Casimir bounds for V₁₂ as a strip of 10 edge-sharing triangles

All 12 sites are V⁴⁺ (s = 1/2). H = Σ J Sᵢ·Sⱼ over 21 bonds (model values, cm⁻¹):
J = 60 on 3–5, 8–10
J = 40 on 1–2, 3–4, 5–6, 7–8, 9–10, 11–12
J = 20 on 1–3, 2–3, 2–4, 4–5, 4–6, 5–7, 6–7, 6–8, 7–9, 8–9, 9–11, 10–11, 10–12
Bound E₀, the lowest of its 4096 energies, by splitting H into solvable pieces.

Bounds are rounded outwards (lower ones down, upper ones up). Gaps, the slack and its shares come from the printed numbers.

If H is a sum of pieces, E₀ is at least the sum of their lowest eigenvalues. S(A) sums the spins on the sites A, so S(A)² = Σ s(s+1) + 2Σ Sᵢ·Sⱼ. Two such spins of sizes a and b, coupled to c (written a ⊗ b → c), have S(A)·S(B) = [c(c+1) − a(a+1) − b(b+1)]/2. Images are under (1 12)(2 11)(3 10)(4 9)(5 8)(6 7).

Minimizing each bond, E₀ ≥ −6×40×(1/2)×(1/2 + 1) − 13×20×(1/2)×(1/2 + 1) − 2×60×(1/2)×(1/2 + 1) = −465. That would need S₃·S(1,2,4,5) = −4×0.75 = −3, below its minimum −1.5.

A star is a site with some of its neighbours. A linear program shares the couplings among stars:
  10 S₆·S(4,5,7,8) ≥ −10×(1/2)×(2 + 1) = −15; likewise S₇·S(5,6,8,9)
  20 S₂·S(1,3,4) ≥ −20×(1/2)×(3/2 + 1) = −25; likewise S₁₁·S(9,10,12)
  20 S₅·S(3,4,6) ≥ −20×(1/2)×(3/2 + 1) = −25; likewise S₈·S(7,9,10)
  10 S₆·S(4,5,8) ≥ −10×(1/2)×(3/2 + 1) = −12.5; likewise S₇·S(5,8,9)
  20 S₁·S(2,3) ≥ −20×(1/2)×(1 + 1) = −20; likewise S₁₂·S(10,11)
  40 S₃·S(4,5) ≥ −40×(1/2)×(1 + 1) = −40; likewise S₁₀·S(8,9)
Pairs in several pieces get their full J: 2×20 = 40 on 1–2; 40 + 20 = 60 on 3–5; 2×10 = 20 on 4–6, 5–7, 6–7; 20 + 2×10 = 40 on 5–6 (and pairs equivalent by symmetry). So E₀ ≥ −2×15 − 2×25 − 2×25 − 2×12.5 − 2×20 − 2×40 = −275. No weights do better: ⟨Sᵢ·Sⱼ⟩ = −0.75 on 1–2, 3–4, 5–6, 7–8, 9–10, 11–12; −0.25 on 1–3, 2–3, 2–4, 3–5, 4–5, 4–6, 5–7, 6–7, 6–8, 7–9, 8–9, 8–10, 9–11, 10–11, 10–12 obeys all such inequalities at this energy. But it makes S(1,2,3)² = 2.25 + 2×(−0.75 − 2×0.25) = −0.25, below its minimum 0.75.

Adding triangles:
  10 S(1,2,3)² ≥ 10×(1/2)×(3/2) = 7.5; likewise S(10,11,12)²
  20 S₂·S(1,4) ≥ −20×(1/2)×(1 + 1) = −20; likewise S₁₁·S(9,12)
  10 S(3,4,5)² ≥ 10×(1/2)×(3/2) = 7.5; likewise S(8,9,10)²
  20 S₄·S(3,6) ≥ −20×(1/2)×(1 + 1) = −20; likewise S₉·S(7,10)
  30 S₅·S(3,6) ≥ −30×(1/2)×(1 + 1) = −30; likewise S₈·S(7,10)
  10 S₅·S(3,7) ≥ −10×(1/2)×(1 + 1) = −10; likewise S₈·S(6,10)
  5 S(5,6,7)² ≥ 5×(1/2)×(3/2) = 3.75; likewise S(6,7,8)²
Pairs in several pieces get their full J: 2×20 = 40 on 1–2, 3–4; 30 + 20 + 10 = 60 on 3–5; 30 + 10 = 40 on 5–6; 2×10 = 20 on 5–7, 6–7 (and pairs equivalent by symmetry). Subtract the squares' s(s+1) terms, 150×0.75 = 112.5. So E₀ ≥ 2×7.5 − 2×20 + 2×7.5 − 2×20 − 2×30 − 2×10 + 2×3.75 − 112.5 = −235. Bicliques such as S(1,4)·S(2,3) gain nothing.

S(A)², S(B)² and S(A)·S(B) commute, so mixed pieces are solvable too, bonded or not:
  (20/3) S(6,7)·S(4,5,8,9) + 10 S(6,7)² is least at 1 ⊗ 2 → 1: (20/3)×(−3) + 10×2 = 0
  −(20/3) S₆·S(7,8,9,10) + (20/3) S(7,8,9,10)² is least at 1/2 ⊗ 0 → 1/2: −(20/3)×0 + (20/3)×0 = 0 [2 images]
  20 S₅·S(3,6,7) + (10/3) S(3,6,7)² is least at 1/2 ⊗ 3/2 → 1: 20×(−5/4) + (10/3)×(15/4) = −25/2 [2 images]
  10 S(1,2,3)² ≥ 10×(1/2)×(3/2) = 15/2; likewise S(10,11,12)²
  20 S₂·S(1,4) ≥ −20×(1/2)×(1 + 1) = −20; likewise S₁₁·S(9,12)
  (40/3) S(3,4,5)² ≥ (40/3)×(1/2)×(3/2) = 10; likewise S(8,9,10)²
  −20 S₃·S₆ ≥ −20×(1/2)×(1/2) = −5; likewise S₇·S₁₀
  −20 S₄·S₅ ≥ −20×(1/2)×(1/2) = −5; likewise S₈·S₉
Pairs in several pieces get their full J: 2×20 = 40 on 1–2; 80/3 + 40/3 = 40 on 3–4; 80/3 + 20 + 40/3 = 60 on 3–5; 40/3 + 20/3 − 20 = 0 on 3–6; 20/3 − 20/3 = 0 on 3–7, 4–7; 80/3 + 40/3 − 20 = 20 on 4–5; 40/3 + 20/3 = 20 on 4–6; 20 + 40/3 + 20/3 = 40 on 5–6; 20 + 20/3 − 20/3 = 20 on 5–7; 20 + 2×20/3 − 2×20/3 = 20 on 6–7 (and pairs equivalent by symmetry). Subtract the squares' s(s+1) terms, (700/3)×(3/4) = 175. So E₀ ≥ −2×25/2 + 2×15/2 − 2×20 + 2×10 − 2×5 − 2×5 − 175 = −225.

Any state's mean energy bounds E₀ from above. A collinear state with 2, 3, 6, 7, 10, 11 down frustrates 2–3, 4–5, 6–7, 8–9, 10–11 and gives −2×15 − 6×10 − 8×5 + 5×5 = −105. In a coupled state Sᵢ acts as gᵢS(A) (projection theorem), with g = 1 at first. Joining A to B adds the energy K times the product S(A)·S(B), where K = Σ J gᵢgⱼ over the bonds between them:
  Align S(3,6) to 1: g = 1/2.
  Align S(4,5) to 1: g = 1/2, inner bonds 20×0.25 = 5.
  Align S(7,10) to 1: g = 1/2.
  Align S(8,9) to 1: g = 1/2, inner bonds 20×0.25 = 5.
  S₁ with S₂, 1/2 ⊗ 1/2 → 0: product (0 − 0.75 − 0.75)/2 = −0.75, K = 40, energy −30.
  S(3,6) with S(4,5), 1 ⊗ 1 → 0: product (0 − 2 − 2)/2 = −2, K = 2×40×(1/2)×(1/2) + 60×(1/2)×(1/2) + 20×(1/2)×(1/2) = 40, energy −80.
  S₁₁ with S₁₂, 1/2 ⊗ 1/2 → 0: product (0 − 0.75 − 0.75)/2 = −0.75, K = 40, energy −30.
  S(7,10) with S(8,9), 1 ⊗ 1 → 0: product (0 − 2 − 2)/2 = −2, K = 2×40×(1/2)×(1/2) + 20×(1/2)×(1/2) + 60×(1/2)×(1/2) = 40, energy −80.
So E₀ ≤ 2×5 − 2×30 − 2×80 = −210, with S = 0.

method | certified E₀ | relative gap to −213.932
21 bonds | ≥ −465.00 | 117%
+ 98 stars | ≥ −275.00 | 29%
+ 10 triangles | ≥ −235.00 | 9.8%
+ 9 bicliques | ≥ −235.00 | 9.8%
15 pieces as above | ≥ −225.00 | 5.2%
SDP, ⟨O†O⟩ ≥ 0 for O linear in the spins (36 moments, <0.1 s) | ≥ −315.01 | 47%
SDP, O quadratic (801 moments, 0.9 s) | ≥ −213.982 | 0.023%
collinear | ≤ −105.00 | 51%
coupled | ≤ −210.00 | 1.8%
diagonalization (blocks ≤ 297, <0.1 s) | −213.933 to −213.932 | 0

Uncertified ⟨Sᵢ·Sⱼ⟩, averaged over images, in the ground state (coupled state in brackets): −0.722 (−0.750) on 1–2, −0.103 (0.000) on 1–3, 0.085 (0.000) on 2–3, −0.156 (0.000) on 2–4, −0.479 (−0.500) on 3–4, −0.498 (−0.500) on 3–5, 0.238 (0.250) on 4–5, −0.481 (−0.500) on 4–6, −0.489 (−0.500) on 5–6, −0.078 (0.000) on 5–7, 0.043 (0.000) on 6–7. The last split's slack, −213.932 + 225 = 11.068, divides among its pieces by how far their means in that state (from unrounded correlations) exceed their minima:
piece | mean | minimum | share with images
20 S₂·S(1,4) | −17.56 | −20 | 44%
20 S₅·S(3,6,7) + (10/3) S(3,6,7)² | −11.56 | −12.5 | 17%
(20/3) S(6,7)·S(4,5,8,9) + 10 S(6,7)² | 1.63 | 0 | 15%
−(20/3) S₆·S(7,8,9,10) + (20/3) S(7,8,9,10)² | 0.58 | 0 | 10%
(40/3) S(3,4,5)² | 10.30 | 10 | 5%
−20 S₄·S₅ | −4.76 | −5 | 4%
10 S(1,2,3)² | 7.69 | 7.5 | 3%
−20 S₃·S₆ | −4.974 | −5 | <0.5%
Rounding makes the shares total 98%.

Diagonalization finds S = 0 for the ground state. It puts other total spins, led by 1, above −187.19, so at least 26.742 cm⁻¹ higher.